Cutting an acyclic C₁₄H₁₆ non-Kekulé diradical into fragments: lower bounds in the Hubbard model

The molecule is C₁₄H₁₆, with the SMILES [CH2]C(=C)C(=C)C=C([CH2])C(=C)C=CC=C. Its 14 carbons, numbered in that order, have one π orbital each, and the 13 bonds are 1–2–3, 4–5, 6–7–8, 9–10, 11–12–13–14, 2–4, 4–6, 7–9 and 9–11. The Hamiltonian is H = −t Σ hᵢⱼ + U Σ nᵢ↑nᵢ↓, where hᵢⱼ = Σσ (c†ᵢσ cⱼσ + h.c.) hops along a bond. Here t = 1 and U = 4, so energies are in units of t.

We bound E₀, the lowest energy of this finite lattice model with 14 π electrons, using interacting pieces of at most six atoms.

Bounds are rounded outwards (lower ones down, upper ones up, after a tiny safety margin that can shift even round values). Gaps and percentages come from the printed numbers.

From above, the best determinant found, which breaks spin symmetry with |n↑ − n↓| up to 0.89, gives −6.009 and a matrix-product state of bond dimension 200 gives E₀ ≤ −7.331, with a hopping energy of −12.3. For a lower bound, put xᵢ = nᵢ − 1 and qᵢ = xᵢ²/2. Since Σxᵢ = 0, the on-site terms equal 4Σqᵢ. If H is cut into pieces, E₀ is at least the sum of their lowest eigenvalues, each taken over all electron numbers N and spins S (Anderson's bound).

Start with the bonds. Each term is shared equally among those of the 13 pieces that contain it. Like pieces share a row.

piece | how many | N, S | energy ≥
−h₁₂ + 4q₁ + (4/3)q₂ | 5 | 2, 0 | −1.0704
−h₂₄ + (4/3)(q₂ + q₄) | 2 | 2, 0 | −1.4416
−h₄₆ + (4/3)q₄ + 2q₆ | 3 | 2, 0 | −1.3334
−h₁₁,₁₂ + 2(q₁₁ + q₁₂) | 2 | 2, 0 | −1.2361
−h₁₃,₁₄ + 2q₁₃ + 4q₁₄ | 1 | 2, 0 | −1.0001

So E₀ ≥ −5×1.0704 − 2×1.4416 − 3×1.3334 − 2×1.2361 − 1.0001 = −15.7077. The pieces' ground states disagree: ⟨q₂⟩ is 0.111 in {1, 2} but 0.171 in {2, 4} (the symmetry-averaged trial state has 0.119). Moving a little of a term to the piece where it contributes the higher energy raises the sum.

The next table tunes the shares, then adds a free-electron piece that spans the whole graph (its minimum is −Σ|one-electron levels|), and then lets overlapping pieces trade terms Sᵢ·Sⱼ, xᵢxⱼ and longer hops that cancel in the sum. A piece that lies inside a larger one is dropped.

pieces | how many | atoms in each | equal | tuned | free piece | trades | gap/hopping energy | seconds
bonds | 13 | 2 | −15.708 | −15.530 | −12.536 | −12.536 | 42% | 0.8
stars (an atom and its neighbours) | 8 | 3–4 | −9.292 | −8.003 | −8.003 | −7.963 | 5.1% | 1.3
connected triples | 16 | 3 | −10.517 | −9.502 | −9.465 | −9.380 | 17% | 2.0
connected sets of four | 20 | 4 | −10.412 | −7.908 | −7.907 | −7.765 | 3.5% | 6.6
bonds with all their neighbours | 7 | 4–6 | −9.003 | −7.687 | −7.687 | −7.598 | 2.2% | 12

For the bonds with all their neighbours, the three steps remove 79%, 0% and 5% of the equal shares' gap.

Here is a whole certificate on the bonds with all their neighbours, with the shares from the column “tuned” rounded. A piece's slack is its mean in the trial state less its bound.

piece | copies | N, S | energy ≥ | slack
−(h₁₂ + h₂₃) − 0.82h₂₄ − 0.54h₄₅ − 0.35h₄₆ + 4(q₁ + q₃) + 4.03q₂ + 2.5q₄ + 2.06q₅ − 0.18q₆ | 1 | 6, 0 | −2.089 | 0.025
−0.18h₂₄ − 0.46h₄₅ − 0.42h₄₆ − 0.12h₆₇ − 0.03q₂ + 1.59q₄ + 1.94q₅ + 1.41q₆ + 0.02q₇ | 1 | 5, 1/2 | −0.695 | 0.051
−0.23h₄₆ − 0.88h₆₇ − 0.99h₇₈ − 0.5h₇₉ − 0.09q₄ + 2.77q₆ + 4.06q₇ + 3.98q₈ + 0.08q₉ | 1 | 5, 1/2 | −1.483 | 0.121
−0.01(h₇₈ + h₇₉) + 0.03q₇ + 0.02(q₈ + q₉) + 0.01q₁₀ | 1 | 4, 0 or 4, 1 | −0.017 | 0.008
−0.49h₇₉ − (h₉,₁₀ + h₉,₁₁) − 0.57h₁₁,₁₂ − 0.11q₇ + 3.9q₉ + 3.99q₁₀ + 4.44q₁₁ + 0.27q₁₂ | 1 | 5, 1/2 | −1.828 | 0.108
−0.01h₁₁,₁₂ + 0.03(q₁₁ + q₁₂) | 1 | 2, 0 | −0.011 | 0.005
−0.42h₁₁,₁₂ − (h₁₂,₁₃ + h₁₃,₁₄) − 0.47q₁₁ + 3.7q₁₂ + 4(q₁₃ + q₁₄) | 1 | 3, 1/2 or 5, 1/2 | −1.578 | 0.053

So E₀ ≥ −2.089 − 0.695 − 1.483 − 0.017 − 1.828 − 0.011 − 1.578 = −7.701. The slacks add up to 0.371, which is this certificate's gap up to rounding, and 33% of that lies in the piece on {4, 6, 7, 8, 9}. The best entry in the table of all the cuts gives −7.598 ≤ E₀ ≤ −7.331.